A quantum dot of twelve unit cubes in two layers

Layer 1:
· A · ·
B C · ·
D E · ·

Layer 2:
· · · ·
F G H I
J K L ·

Layers are stacked along z, with x to the right and y up the page. Bound the lowest eigenvalue λ of the continuum −∇² in the union of A to L, with ψ = 0 on its surface. Which shared faces matter most to the lower bound?

Bounds are rounded outwards (lower ones down, upper ones up). Gaps and losses come from the printed bounds.

Enlarging the dot lowers λ, so the enclosing 4×3×2 box gives λ ≥ π²(1/16 + 1/9 + 1/4) ≥ 4.180. The ball of the same volume 12, with a radius just under 1.4203, lies lower too (Faber–Krahn), so λ ≥ π²/1.4203² ≥ 4.892. Along a wall-to-wall chord of length ℓ, the kinetic energy is at least π²/ℓ² per unit probability. Summed over the axis-parallel chords through a point, 1/ℓ² is 1/16 + 1/4 + 1/4 = 9/16 in F and G; 1/9 + 1/4 + 1/4 = 11/18 in C, E, J and K; 1/4 + 1/4 + 1/4 = 3/4 in B and D; 1/16 + 1/4 + 1 = 21/16 in H; 1/9 + 1/4 + 1 = 49/36 in L; 1/16 + 1 + 1 = 33/16 in I; and no less in A. So λ ≥ 9π²/16 ≥ 5.551.

A plane section, which costs at least its own lowest level (certified separately), can replace two of the chords. Each cube then pays for its section and for the chord normal to it.

normal | sections and their lower bounds | a cheapest cube | λ ≥
x | ACEGK 4.69; BDFJ 4.93; HL 12.33; I 19.73 | G: 4.69 + π²/16 | 5.30
y | BCFGHI, DEJKL 4.69; A 19.73 | C: 4.69 + π²/9 | 5.78
z | FGHIJKL 3.49; ABCDE 4.69 | F: 3.49 + π²/4 | 5.95

The inscribed 2×2×2 box BCDEFGJK gives λ ≤ 3π²/4 ≤ 7.403. A better trial state mixes the normalized ground states of three boxes, each extended by zero: u₁ on BCDEFGJK (2×2×2, level 7.403), u₂ on FGHJKL (3×2×1, level 13.44) and u₃ on ACE (1×3×1, level 20.84). Where they overlap, (∫uᵢuⱼ, ∫∇uᵢ·∇uⱼ) is (0.486, 2.94) for u₁u₂; (0.291, 1.77) for u₁u₃. These are rounded to the safe side, and ψ = 20u₁ + 2u₂ + u₃ has ∫ψ² ≥ 455.52 and ∫|∇ψ|² ≤ 3341.8, so λ ≤ 7.337.

Hersch's method gives each shared face its own number p, and adds p∫ψ² over that face to the energy on one side and −p∫ψ² on the other, which changes nothing in total. Each cube then separates into intervals with these Robin coefficients at their ends (∞ at walls), and λ is at least the lowest cube's level. The table gives each interval's two coefficients and its ground state, with rounded constants and coordinates measured within the cube, and adds up the exact levels, each rounded down.

cube | x ends: ground state | y | z | level ≥
A | (∞, ∞): sin(πx) | (−3.58, ∞): sinh(3.57(1−y)) | (∞, ∞): sin(πz) | 9.86 − 12.78 + 9.86 = 6.94
B | (∞, −0.37): sin(1.29x) | (0.09, ∞): sin(1.63(1−y)) | (∞, 0.07): sin(1.61z) | 1.66 + 2.64 + 2.60 = 6.90
C | (0.37, ∞): sin(1.78(1−x)) | (0.03, 3.58): sin(1.26(1−y) + 0.34) | (∞, −0.14): sin(1.48z) | 3.15 + 1.58 + 2.17 = 6.90
D | (∞, −0.17): sin(1.45x) | (∞, −0.09): sin(1.51y) | (∞, 0.03): sin(1.59z) | 2.11 + 2.28 + 2.52 = 6.91
E | (0.17, ∞): sin(1.67(1−x)) | (∞, −0.03): sin(1.55y) | (∞, −0.35): sin(1.31z) | 2.79 + 2.40 + 1.71 = 6.90
F | (∞, −0.2): sin(1.43x) | (0.04, ∞): sin(1.60(1−y)) | (−0.07, ∞): sin(1.52(1−z)) | 2.05 + 2.54 + 2.32 = 6.91
G | (0.2, 2.37): sin(1.25(1−x) + 0.48) | (0.08, ∞): sin(1.62(1−y)) | (0.14, ∞): sin(1.66(1−z)) | 1.55 + 2.62 + 2.73 = 6.90
H | (−2.37, 3.58): sinh(2.36(1−x) + 0.79) | (0.1, ∞): sin(1.63(1−y)) | (∞, ∞): sin(πz) | −5.58 + 2.66 + 9.86 = 6.94
I | (−3.58, ∞): sinh(3.57(1−x)) | (∞, ∞): sin(πy) | (∞, ∞): sin(πz) | −12.78 + 9.86 + 9.86 = 6.94
J | (∞, −0.16): sin(1.46x) | (∞, −0.04): sin(1.54y) | (−0.03, ∞): sin(1.55(1−z)) | 2.13 + 2.38 + 2.40 = 6.91
K | (0.16, 2.33): sin(1.22(1−x) + 0.48) | (∞, −0.08): sin(1.52y) | (0.35, ∞): sin(1.77(1−z)) | 1.48 + 2.30 + 3.12 = 6.90
L | (−2.33, ∞): sinh(2.28(1−x)) | (∞, −0.1): sin(1.50y) | (∞, ∞): sin(πz) | −5.21 + 2.26 + 9.86 = 6.91

Hence λ ≥ 6.90, set by B, C, E, G and K, which beats the planes' 5.95. Subdividing tightens this. Each row below uses the optimal p on its grid for the lower bound, and Rayleigh–Ritz with piecewise triquadratic functions for the upper one. Graded parts grow as 1:3:5 from both ends.

parts per side | numbers p | functions | lower | upper | gap/upper | time
1 | 17 | 37 | 6.91 | 7.21 | 4.2% | 10 ms
2 equal | 212 | 499 | 6.99 | 7.13 | 2.0% | 40 ms
4 equal | 2000 | 4999 | 7.047 | 7.111 | 0.90% | 0.5 s
4 graded | 2000 | 4999 | 7.064 | 7.108 | 0.62% | 0.4 s
6 graded | 7092 | 18107 | 7.082 | 7.105 | 0.32% | 4.2 s

The undivided cubes give 6.919 with optimal p. Here one face at a time is held at p = 0, a plain Neumann cut, and the others are re-optimized.

face | size of its best p | λ ≥ | loss
A–C | 3.59 | 6.653 | 0.266
G–H | 2.38 | 6.686 | 0.233
K–L | 2.33 | 6.708 | 0.211
B–C | 0.38 | 6.882 | 0.037
E–K | 0.36 | 6.884 | 0.035
F–G | 0.20 | 6.911 | 0.008
C–G | 0.14 | 6.912 | 0.007
D–E | 0.17 | 6.913 | 0.006
J–K | 0.16 | 6.914 | 0.005
G–K | 0.08 | 6.917 | 0.002
H–I | 3.59 | 6.917 | 0.002
B–D | 0.09 | 6.917 | 0.002
B–F | 0.08 | 6.918 | 0.001
F–J | 0.04 | 6.919 | <0.001

No other face costs more than the last row.